Onsager's bound for 8 ions in an anisotropic harmonic trap

8 classical point ions move in three dimensions, each of charge q = 1. A pair at distance r has the energy qq′/r, and the trap gives each particle (2x² + 2y² + 3z²)/2. Enclose the lowest energy E₀.

Bounds are rounded outwards (lower ones down, upper ones up), and the balanced spring constants down. Gaps come from the printed bounds.

Onsager's idea is to smear each charge over a ball of radius a. By Newton's theorem that can only lower the repulsions, and it adds the self-energy 3q²/(5a). The result is a charged fluid, whose energy is convex in its density, so it can't lie below the fluid's equilibrium.

The fluid. A uniform ellipsoid with charge Q = 8 cancels the trap if its semi-axes have the product 3Q/7 = 24/7 and its depolarizing factors are 2/7, 2/7 and 3/7. The semi-axes X, Y, Z = 1.6913, 1.6913, 1.1986 balance spring constants of 1.9999, 1.9999, 2.9999, just below the true ones, which keeps the bound valid. Its energy is 0.9Q² R_F(X², Y², Z²) = 57.6 × 0.656326 ≈ 37.804, with Carlson's elliptic integral.

Smearing also raises a particle's trap energy by (7/10)qa². The two costs are least at a³ = (3/7)q, when the ball has the fluid's density, and then total 0.9q²/a. So a = 0.7539, and with the unrounded a each particle costs 1.19372. Subtracting 9.550 gives E₀ ≥ 28.254.

The best of 300 numerical descents gives 28.254 ≤ E₀ ≤ 28.563. Smearing adds 0.9095 to each of its second moments Σqx², which the table compares with the fluid's.
axis | fluid's edge | farthest particle | fluid's moment | crystal's | smeared crystal's
x | 1.69 | 1.14 | 4.577 | 3.950 | 4.860
y | 1.69 | 1.06 | 4.577 | 3.950 | 4.860
z | 1.20 | 0.74 | 2.299 | 1.081 | 1.991

Overlapping balls account for 14.3% of the gap (uncertified, from unrounded values): 19 pairs within 1.51, the closest at 1.15. The rest is the smeared crystal's energy above the fluid's. Relative to the correlation energy, 9.241, by which the crystal undercuts the 37.804 of the fluid, the gap is 3.3%. Other shapes, each at its best size, do no better:
smearing | lower bound | gap
hollow spheres | 27.777 | 8.5%
Gaussian clouds | 27.930 | 6.8%

By the virial theorem the trap holds a third of E₀, so in any ground state its energy is between 9.418 and 9.521.